Is the ground state in a magnetic field rotationally symmetric?

(a) A particle in the plane has H = −∇² − BL + B²r²/4 + v, with L its angular momentum, B = 6 and v = r²/4 + 2/r⁴. Let E(m) be its lowest energy with L = m. Without a field the ground state has m = 0. Prove or refute that it still has.
(b) As in (a), with v = 4r² + 2/r⁴.

Bounds are rounded outwards (lower ones down, upper ones up). Differences and percentages come from the rounded numbers as printed.

(a) For ψ = rᵐe^(imθ)f(r) with m ≥ 0, f is a radial function in 2m + 2 dimensions with V = v + B²r²/4 − mB, and E(−m) = E(m) + 2mB.

For m = 5, V = 37r²/4 − 30 + 2/r⁴. Take f = φ = e^(−3r²/2), so that f′/φ = −3r. Averaging over the normalized φ², ⟨rⁿ⁺²⟩/⟨rⁿ⟩ = (n + 12)/6, so ⟨1/r⁴⟩ = 9/20 and ⟨r²⟩ = 2. Then
  kinetic = ⟨9r²⟩ = 18
  potential = ⟨37r²/4 − 30 + 2/r⁴⟩ = 37/2 − 30 + 9/10 = −53/5
and E(5) ≤ 18 − 53/5 = 37/5 = 7.4.

For m = 0, V = 37r²/4 + 2/r⁴. For real W(r), integrating ‖ψ′ + Wψ‖² by parts gives H = A†A + U, with A = d/dr + W and U = V + div W − W², where div W = W′ + W/r (it is enough to treat ψ that vanish near r = 0). As A†A ≥ 0, E(0) ≥ inf U, and a number lies under U if the difference can be written with no negative term. With W = ar, U = (37/4 − a²)r² + 2a + 2/r⁴, and inf U is largest near a = 1.24. For W = r,
  div W = 2 and W² = r²
  U = 33r²/4 + 2 + 2/r⁴
  r⁴(U − 35/3) = 33r⁶/4 − 29r⁴/3 + 2 = (r² − 4/5)²(33r²/4 + 13/5) + (14/15)(r² − 3/5)² ≥ 0
so E(0) ≥ 35/3 > 11.66.

So the claim is false. Uncertified, the levels for m = 0 to 5 are 17.960, 13.063, 10.117, 8.536, 7.743 and 7.356. The proved E(0) − E(5) ≥ 11.66 − 7.4 = 4.26 is 40% of the numerical difference.

(b) For m = 3, V = 13r² − 18 + 2/r⁴. Take f = φ = r e^(−2r²), so that f′/φ = 1/r − 4r. Averaging over the normalized φ², ⟨rⁿ⁺²⟩/⟨rⁿ⟩ = (n + 10)/8, so ⟨1/r⁴⟩ = 4/3, ⟨1/r²⟩ = 1 and ⟨r²⟩ = 5/4. Then
  kinetic = ⟨16r² − 8 + 1/r²⟩ = 20 − 8 + 1 = 13
  potential = ⟨13r² − 18 + 2/r⁴⟩ = 65/4 − 18 + 8/3 = 11/12
and E(3) ≤ 13 + 11/12 = 167/12 < 13.92.

For m = 0, V = 13r² + 2/r⁴. With W = ar, U = (13 − a²)r² + 2a + 2/r⁴, and inf U is largest near a = 1.40. For W = r,
  div W = 2 and W² = r²
  U = 12r² + 2 + 2/r⁴
  r⁴(U − 72/5) = 12r⁶ − 62r⁴/5 + 2 = (r² − 2/3)²(12r² + 2) + (8/5)(r² − 5/6)² ≥ 0
so E(0) ≥ 72/5 = 14.4.

So the claim is false. Uncertified, the levels for m = 0 to 5 are 22.017, 17.265, 14.743, 13.830, 13.885 and 14.460. The proved E(0) − E(3) ≥ 14.4 − 13.92 = 0.48 is 5.9% of the numerical difference.